7 repelling beads joined by 10 springs

Classical beads a to g move in a plane. Each of the springs ab, ac, bc, bg, cd, ce, cf, de, ef, eg has the energy r²/2, and each of the 21 pairs of beads adds 1/r³, r being their distance. Springs can cross. Enclose the lowest energy E₀.

Bounds are rounded outwards (lower ones down, upper ones up), the best c down, and energies in other dimensions up. Unless stated otherwise, gaps come from the printed bounds.

For any w > 0, 1/r³ ≥ m(w) − wr²/2 with m = (5/2)(w/3)^(3/5), and equality at w = 3/r⁵. Giving each pair a weight w leaves Σ m(w) plus a quadratic form in the positions, with the matrix Ω = L − L(w), where L is the springs' graph Laplacian and L(w) that of the weights. So Ω ⪰ 0 proves E₀ ≥ Σ m(w).

Equal weights. The degrees are 2, 3, 5, 2, 4, 2, 2, and det(λ − L) = λ(λ − 2)(λ⁵ − 18λ⁴ + 121λ³ − 374λ² + 523λ − 266). Its lowest nonzero root, 1.301, must cover the eigenvalue 7w of L(w), so w = 0.1858 (rounded down) and E₀ ≥ 9.89.

Paths. There are 10, 11 pairs at graph distances D = 1, 2. Try w = c/D⁵. By Cauchy–Schwarz a pair's r² is at most D times the sum of r² along a shortest path, so it loads each spring there by c/D⁴, shared equally among such paths. The loads, divided by c, are
ac bc eg: 1 + 3/16 = 1.1875
cd cf: 1 + (5/2)/16 = 1.1563
bg ce: 1 + 2/16 = 1.125
de ef: 1 + (3/2)/16 = 1.0938
ab: 1 + 1/16 = 1.0625
Loads up to 1 keep Ω ⪰ 0, so c ≈ 0.8421. The unrounded c gives m ≈ 1.1665, 0.1458 and E₀ ≥ 13.26. Testing Ω directly allows c = 0.8795, for 13.61.

Free weights. E is convex in the Gram matrix of the beads, so its minimum in 6 dimensions is easy to find, and its unrounded distances give the best w, here rounded down.
pairs | D | r | w | m | r in 2D
ab | 1 | 1.261 | 0.942 | 1.2477 | 1.25
ac | 1 | 1.303 | 0.798 | 1.1295 | 1.31
bc | 1 | 1.323 | 0.74 | 1.0795 | 1.32
bg | 1 | 1.313 | 0.767 | 1.1029 | 1.30
cd cf | 1 | 1.315 | 0.761 | 1.0977 | 1.15–1.74
ce | 1 | 1.264 | 0.929 | 1.2373 | 1.14
de ef | 1 | 1.286 | 0.852 | 1.1747 | 1.12–1.63
eg | 1 | 1.336 | 0.705 | 1.0485 | 1.32
ad af | 2 | 2.400 | 0.0376 | 0.1806 | 2.15–3.04
ae | 2 | 2.470 | 0.0326 | 0.1658 | 2.35
ag | 2 | 2.487 | 0.0315 | 0.1624 | 2.46
bd bf | 2 | 2.276 | 0.0491 | 0.2120 | 2.47–2.78
be | 2 | 1.845 | 0.14 | 0.3975 | 1.76
cg | 2 | 1.858 | 0.135 | 0.3889 | 1.84
df | 2 | 1.890 | 0.124 | 0.3696 | 1.36
dg fg | 2 | 2.271 | 0.0496 | 0.2133 | 2.42–2.78
Ω has the diagonal 0.121, 0.313, 0.876, 0.127, 0.489, 0.127, 0.262, and exact elimination finds only the positive pivots 0.121, 0.285, 0.09, 0.006, 0.01, 0.0009. So E₀ ≥ 14.08. Weights of 14 digits (<0.01 s) give 14.09, and with the best of 150 descents in 2D,
14.09 ≤ E₀ ≤ 15.01.

Relative to the upper bound, the gap is 34% with equal weights, 12% with paths, 9.3% with the best c and 6.1% with free weights. The relaxed optimum spans 3 dimensions (numerically), with Σx² = 4.96, 3.52, 1.79 along its principal axes. The trial has Σx² = 6.87, 4.45. Of the gap, from unrounded values, 7.1% is the quadratic form Ω, and the tangents lose 92.9%, led by the rows of cd (33.4%), de (28.1%) and df (16.0%). The best energies found in 1D (24.60) and in 3D (14.10) obey the same bound.